Two equal rooms joined by two doors

The hard box 0 < x < 16, 0 < y < 9 has a thin hard wall at x = 8, open for 0 < y < 1 and 3 < y < 8. Bound the lowest levels of the continuum −∇².

Bounds, including those on the lowest level's shift, are rounded outwards (lower ones down, upper ones up). Gaps and the shift come from the printed numbers.

Without the wall, the first levels are 337π²/20736 = 0.1604 and 145π²/5184 = 0.2760595. With the doors shut, the first is 145π²/5184 = 0.2760595. At energy E, the mode sin qy with q = mπ/9 has κ = √(q² − E), and with unit value at the wall and zero at both ends, its slope drops there by D = 2κ coth 8κ.

Weinstein's method lowers the levels by relaxing ψ = 0 on the wall to the single condition ∫gψ dy = 0. Take g = 1 on (1, 1.25), 3 on (1.25, 2.75), 12 on (2.75, 3), 8 on (8, 8.25) and 1 on (8.25, 9), so that G = ∫g sin qy dy = [cos(q) + 2 cos(5q/4) + 9 cos(11q/4) − 12 cos(3q) + 8 cos(8q) − 7 cos(33q/4) − cos(9q)]/q. At E = 0.205:

m | κ | D | G | G²/D ≤
1 | 0.28836i | −0.5225 | 6.1835 | −73.17
2 | 0.5314 | 1.063 | 5.786 | 31.50
3 | 0.9443 | 1.889 | 5.991 | 19.01
4 | 1.321 | 2.642 | −2.993 | 3.40
5 | 1.6856 | 3.371 | −1.338 | 0.54
6 | 2.045 | 4.090 | −5.461 | 7.30
7 | 2.401 | 4.802 | 1.930 | 0.78
8 | 2.7556 | 5.511 | −0.098 | 0.01
9 | 3.109 | 6.218 | 2.315 | 0.87
10 | 3.461 | 6.922 | −1.989 | 0.58

The later terms add at most 8.09, for a total of at most −1.09. A negative total means that the constraint removes the one level below E, so λ₁ ≥ 0.205. From above, let ψ solve −∇²ψ = Eψ in each room. Across the doors it is piecewise linear, with 0 at the ends and 0 at 0.5, 4 at 3.5, 6 at 5.5 and 3 at 7.5. Its transform is F = [−8 sin(3q) + 7 sin(7q/2) + 5/2 sin(11q/2) + 9/2 sin(15q/2) − 6 sin(8q)]/q². At E = 0.211:

m | κ | D | F | F²D ≤
1 | 0.29859i | −0.6373 | 18.029 | −207.1
2 | 0.5257 | 1.052 | −8.363 | 73.6
3 | 0.9411 | 1.882 | −4.966 | 46.5
4 | 1.3185 | 2.637 | 2.3125 | 14.2
5 | 1.684 | 3.368 | 0.532 | 1.0
6 | 2.0434 | 4.087 | 2.073 | 17.6
7 | 2.400 | 4.800 | −0.964 | 4.5
8 | 2.7545 | 5.509 | −0.323 | 0.6
9 | 3.108 | 6.216 | −1.4185 | 12.6
10 | 3.4603 | 6.921 | 0.594 | 2.5

The later terms add at most 28.8, for a total of at most −5.2. This has the sign of ∫|∇ψ|² − Eψ², so λ₁ ≤ 0.211. With several functions of each kind the sums become matrices, whose negative eigenvalues count the levels. The first row below starts afresh, with a constant g on each piece of wall and a single hat function in each door, and later rows subdivide these, most finely near the wall's tips. Levels that the first row already fixes to within 0.05% are left out.

functions g, ψ | λ₁ | λ₃ | λ₄ | λ₅ | λ₁'s gap/shift | time
2, 2 | 0.198 to 0.222 | 0.494 to 0.526 | 0.622 to 0.642 | 0.6416 to 0.6515 | 35% | 0.1 s
9, 7 | 0.2058 to 0.2092 | 0.5030 to 0.5084 | 0.6287 to 0.6334 | 0.6416 to 0.6417 | 4.9% | 0.2 s
16, 16 | 0.20668 to 0.20740 | 0.5042 to 0.5054 | 0.6294 to 0.6303 | 0.6416 to 0.6417 | 1.0% | 0.2 s
33, 35 | 0.206943 to 0.207020 | 0.5045 to 0.5048 | 0.6297 to 0.6299 | 0.6416 to 0.6417 | 0.11% | 0.4 s

The shift of λ₁ from the shut room is 0.06903 to 0.06912, and the table divides by the first. This shift is also the splitting from the lowest odd state, since that ignores the doors.